Onsager's bound for Po⁴³⁺

In atomic units and in the continuum, 41 electrons around a fixed charge 84 have H = Σ (pᵢ²/2 − 84/rᵢ) + Σ 1/rᵢⱼ, with 820 pairs. Bound the lowest energy E.

Final and intermediate bounds are rounded outwards (lower ones down, upper ones up), with their coefficients rounded in the safe direction. Gaps and percentages come from the printed numbers.

1. Bare shells. The repulsion is positive and can be dropped. The levels −3528/n², with 2n² places each, fill as 2, 8, 18, 13, so E ≥ −3528·(2 + 8/4 + 18/9 + 13/16) = −48069/2 ≥ −24035.

2. Screened shells. Let v = δ/(e^(δr) − 1). Lowering the centrifugal 1/r² to v² + δv makes −84v solvable (Eckart), with levels −(84/n − nδ/2)²/2 for all ℓ < n. Once n²δ ≥ 168 a level counts as 0, which is higher. Their filled sum is at least
S = −(84 − δ/2)² − 4(42 − δ)² − 9(28 − 3δ/2)² = −21168 + 1176δ − 49δ²/2, if δ ≥ 21/2, which unbinds n = 4 and leaves 13 of the 41 at zero energy.
A cloud with potential Q(1/r − v) turns p²/2 − 84/r into Q/84 of the screened operator plus 1 − Q/84 of the bare one, and each is filled separately.

3. Onsager's inequality. The kernel (1 − e^(−μr))/r < 1/r is positive definite, and completing its square about a potential u(r)/r with u(0) = 0 gives Σ 1/rᵢⱼ ≥ Σ u(rᵢ)/rᵢ − ½∫(u′² + u″²/μ²)dr − 41μ/2. For u = Q(1 − rv) the integral term is Q²(δ + δ³/(5μ²))(15 − π²)/36, and (15 − π²)/36 < 1/7. The best μ/δ is near (4Q²/1435)^(1/3). Here and below, the rows show the best Q from a scan of integers, and a few others.
Q = 20, μ = δ: E ≥ (5/21)S − (16/21)·24035 − (400/7 + 400/(35·1²) + 41·1/2)δ ≥ −23353 + 190.9δ − 5.834δ², at least −21793 for δ = 16.
Q = 30, μ = 1.4δ: E ≥ (5/14)S − (9/14)·24035 − (900/7 + 900/(35·1.4²) + 41·1.4/2)δ ≥ −23012 + 249.6δ − 8.75δ², at least −21233 for δ = 14.
Q = 41, μ = 1.7δ: E ≥ (41/84)S − (43/84)·24035 − (1681/7 + 1681/(35·1.7²) + 41·1.7/2)δ ≥ −22636 + 282.3δ − 11.96δ², at least −20971 for δ = 12.
Q = 46, μ = 1.8δ: E ≥ (23/42)S − (19/42)·24035 − (2116/7 + 2116/(35·1.8²) + 41·1.8/2)δ ≥ −22465 + 286.1δ − 13.42δ², at least −20942 for δ = 11.

4. A trial state. For this bound, take the filling 1s² 2p⁶ 2s² 3d¹⁰ 3s² 3p⁶ 4f¹³, which needn't be the atom's own. Average over determinants and drop exchange. By Newton's theorem each pair repels by at most ⟨1/r⟩ of its later member, so each subshell sees a point charge Z* and can be hydrogenic. Within a nodeless one there is a further factor 1 − C(4n, 2n)/16ⁿ, at most 5/8 for 1s, 0.73 for 2p, 0.78 for 3d and 0.81 for 4f. Some combination of hydrogenic 2p and 3p is orthogonal to the 2p already chosen, and serves as 3p with energy at most −Z*²/18; likewise for 2s and 3s.
1s²: Z* = 84 − 5/16 = 83.6875, energy −2·83.6875²/2 ≤ −7003
2p⁶: Z* = 84 − 2 − 2.5·0.73 = 80.175, energy −6·80.175²/8 ≤ −4821
2s²: Z* = 84 − 8 − 0.5 = 75.5, energy −2·75.5²/8 ≤ −1425
3d¹⁰: Z* = 84 − 10 − 4.5·0.78 = 70.49, energy −10·70.49²/18 ≤ −2760
3s²: Z* = 84 − 20 − 0.5 = 63.5, energy −2·63.5²/18 ≤ −448
3p⁶: Z* = 84 − 22 − 2.5 = 59.5, energy −6·59.5²/18 ≤ −1180
4f¹³: Z* = 84 − 28 − 6·0.81 = 51.14, energy −13·51.14²/32 ≤ −1062
The sum gives E ≤ −18699.

Result: −20942 ≤ E ≤ −18699. Relative to the trial state's total binding, 18699, the gaps are 28.5% (no repulsion) and 12.0% (Onsager). Screening with Q = 46 closes 58.0% of the first gap.

Uncertified slack: at Q = 46 and δ = 11 the true one-particle levels are 1s² −3283.3, 2s² −661.9, 2p⁶ −656.5, 3s² −211.0, 3p⁶ −206.4, 3d¹⁰ −196.7, 4s² −85.9, 4p⁶ −82.8, 4d⁵ −76.3. They sum to about −16507, against (23/42)S − (19/42)·24035 ≈ −17004, so step 2 loses 497. A numerical mean field with exchange gives −19479, which is 780 below the trial bound. That leaves 966 of the gap 2243 to Onsager's step and that estimate's own error.

Second case. Onsager's bound for Ds⁶⁹⁺. 41 electrons around a fixed charge 110 have H = Σ (pᵢ²/2 − 110/rᵢ) + Σ 1/rᵢⱼ, with 820 pairs.

1. Bare shells. The levels −6050/n², with 2n² places each, fill as 2, 8, 18, 13, so E ≥ −6050·(2 + 8/4 + 18/9 + 13/16) = −329725/8 ≥ −41220.

2. Screened shells. Their filled sum is at least
S = −(110 − δ/2)² − 4(55 − δ)² − 9(110/3 − 3δ/2)² = −36300 + 1540δ − 49δ²/2, if δ ≥ 55/4, which unbinds n = 4 and leaves 13 of the 41 at zero energy.

3. Onsager's inequality. The kernel (1 − e^(−μr))/r < 1/r is positive definite, and completing its square about a potential u(r)/r with u(0) = 0 gives Σ 1/rᵢⱼ ≥ Σ u(rᵢ)/rᵢ − ½∫(u′² + u″²/μ²)dr − 41μ/2. The best μ/δ is near (4Q²/1435)^(1/3).
Q = 20, μ = δ: E ≥ (2/11)S − (9/11)·41220 − (400/7 + 400/(35·1²) + 41·1/2)δ ≥ −40330 + 190.9δ − 4.455δ², at least −38290 for δ = 21.
Q = 30, μ = 1.4δ: E ≥ (3/11)S − (8/11)·41220 − (900/7 + 900/(35·1.4²) + 41·1.4/2)δ ≥ −39880 + 249.6δ − 6.682δ², at least −37550 for δ = 19.
Q = 41, μ = 1.7δ: E ≥ (41/110)S − (69/110)·41220 − (1681/7 + 1681/(35·1.7²) + 41·1.7/2)δ ≥ −39390 + 282.3δ − 9.132δ², at least −37220 for δ = 15.
Q = 47, μ = 1.8δ: E ≥ (47/110)S − (63/110)·41220 − (2209/7 + 2209/(35·1.8²) + 41·1.8/2)δ ≥ −39120 + 286.0δ − 10.47δ², at least −37170 for δ = 14.

4. A trial state.
1s²: Z* = 110 − 5/16 = 109.6875, energy −2·109.6875²/2 ≤ −12031
2p⁶: Z* = 110 − 2 − 2.5·0.73 = 106.175, energy −6·106.175²/8 ≤ −8454
2s²: Z* = 110 − 8 − 0.5 = 101.5, energy −2·101.5²/8 ≤ −2575
3d¹⁰: Z* = 110 − 10 − 4.5·0.78 = 96.49, energy −10·96.49²/18 ≤ −5172
3s²: Z* = 110 − 20 − 0.5 = 89.5, energy −2·89.5²/18 ≤ −890
3p⁶: Z* = 110 − 22 − 2.5 = 85.5, energy −6·85.5²/18 ≤ −2436
4f¹³: Z* = 110 − 28 − 6·0.81 = 77.14, energy −13·77.14²/32 ≤ −2417
The sum is −33975, and rounding up, E ≤ −33970.

Result: −37170 ≤ E ≤ −33970. Relative to the trial state's total binding, 33970, the gaps are 21.3% (no repulsion) and 9.4% (Onsager). Screening with Q = 47 closes 55.9% of the first gap.

Uncertified slack: at Q = 47 and δ = 14 the true one-particle levels are 1s² −5731, 2s² −1225, 2p⁶ −1218, 3s² −434, 3p⁶ −428, 3d¹⁰ −416, 4s² −197, 4p⁶ −193, 4d⁵ −184. They sum to about −31288, against (47/110)S − (63/110)·41220 ≈ −31958, so step 2 loses 670. A numerical mean field with exchange gives −35106, which is 1136 below the trial bound. That leaves 1394 of the gap 3200 to Onsager's step and that estimate's own error.

Rescaling step 1 shows that a state with kinetic energy T has a nuclear attraction of at most 2√(41220T). In the state of energy E, T = −E ≥ 33970 by the virial theorem, and the repulsion is the attraction less 2T. That falls with T here, so ⟨Σ 1/rᵢⱼ⟩ ≤ 2√(41220·33970) − 2·33970 ≤ 6900.